A Schur complement for Rydberg atoms with blockade on a star with four arms

The bonds ⟨ij⟩ are 1–2, 1–3, 1–4, 1–5. Each atom is 0 or 1 (excited, at energy δ), and bonded atoms are never both excited. Each allowed flip has amplitude −g. Enclose the lowest eigenvalue E₀ for
  (a) g = 1; δ = 2
  (b) g = 1; δ = 4

Bounds, including intermediate ones, are rounded outwards (lower ones down, upper ones up). Percentages come from the rounded numbers as printed.

(a) No off-diagonal element is positive, so by Perron–Frobenius some ground state is nonnegative and has every symmetry. Up to the site permutations (2 3 4 5) and (2 3), the amplitudes (with their weights) are ψ₁ on 00000 (1), ψ₂ on 10000 (1), ψ₃ on 01000 (4), ψ₄ on 01100 (6), ψ₅ on 01110 (4), ψ₆ on 01111 (1). The weight w counts the configurations that share an amplitude. H is symmetric for the squared norm Σ wψ², and ⟨H⟩ = Σ wψ(Hψ)/Σ wψ². On the amplitudes, H acts as
  (Hψ)₁ = −ψ₂ − 4ψ₃
  (Hψ)₂ = −ψ₁ + 2ψ₂
  (Hψ)₃ = −ψ₁ + 2ψ₃ − 3ψ₄
  (Hψ)₄ = −2ψ₃ + 4ψ₄ − 2ψ₅
  (Hψ)₅ = −3ψ₄ + 6ψ₅ − ψ₆
  (Hψ)₆ = −4ψ₅ + 8ψ₆

Single out ψ₁, which has the lowest diagonal entry. Call its index a, and write Hₐₖ for the coefficient of ψₖ in (Hψ)ₐ. The block Q of the other amplitudes has no positive off-diagonal element. So for any positive vector u, it exceeds the diagonal matrix of the ratios dₖ = (Qu)ₖ/uₖ by a sum of squares. Eliminating those amplitudes then proves H ≥ E, if E is below every dₖ and Σₖ HₐₖHₖₐ/(dₖ − E) ≤ Hₐₐ − E. With u = (1, …, 1) the ratios are 2, −1, 0, 2, 4, and E = −2.71 passes:
  1/(2 + 2.71) + 4/(−1 + 2.71) ≤ 2.5515 ≤ 2.71.

With u = (10, 14, 6, 3, 2) the ratios are 2, 5/7, −5/3, −2/3, 2, and E = −1.84 passes:
  1/(2 + 1.84) + 4/(5/7 + 1.84) ≤ 1.8265 ≤ 1.84.

For an upper bound, ψ = (26, 7, 10, 4, 2, 1) has Hψ = (−47, −12, −18, −8, −1, 0) and ⟨H⟩ = (−1222 − 84 − 720 − 192 − 8)/(676 + 49 + 400 + 96 + 16 + 1) = −1113/619 ≤ −1.7980. Second-order perturbation theory, Hₐₐ − Σₖ HₐₖHₖₐ/(Hₖₖ − Hₐₐ), gives −1/2 − 2 = −2.5, provably too low.

Hence −1.84 ≤ E₀ ≤ −1.7980, a gap of 2.3% of the trial energy's depth below the best unsymmetrized configuration (at 0). Numerically (uncertified) E₀ ≈ −1.8018, so the lower bound has 91% of the slack.

(b) Now
  (Hψ)₁ = −ψ₂ − 4ψ₃
  (Hψ)₂ = −ψ₁ + 4ψ₂
  (Hψ)₃ = −ψ₁ + 4ψ₃ − 3ψ₄
  (Hψ)₄ = −2ψ₃ + 8ψ₄ − 2ψ₅
  (Hψ)₅ = −3ψ₄ + 12ψ₅ − ψ₆
  (Hψ)₆ = −4ψ₅ + 16ψ₆

Single out ψ₁. With u = (1, …, 1) the ratios are 4, 1, 4, 8, 12, and E = −1.71 passes:
  1/(4 + 1.71) + 4/(1 + 1.71) ≤ 1.6512 ≤ 1.71.

With u = (3, 3, 1, 1, 1) the ratios are 4, 3, 0, 8, 12, and E = −1.16 passes:
  1/(4 + 1.16) + 4/(3 + 1.16) ≤ 1.1554 ≤ 1.16.

For an upper bound, ψ = (22, 4, 5, 1, 0, 0) has Hψ = (−24, −6, −5, −2, −3, 0) and ⟨H⟩ = (−528 − 24 − 100 − 12)/(484 + 16 + 100 + 6) = −332/303 ≤ −1.0957. Second-order perturbation theory gives −1/4 − 1 = −1.25, provably too low.

Hence −1.16 ≤ E₀ ≤ −1.0957, a gap of 5.9% of the trial energy's depth below the best unsymmetrized configuration (at 0). Numerically E₀ ≈ −1.1033, so the lower bound has 88% of the slack.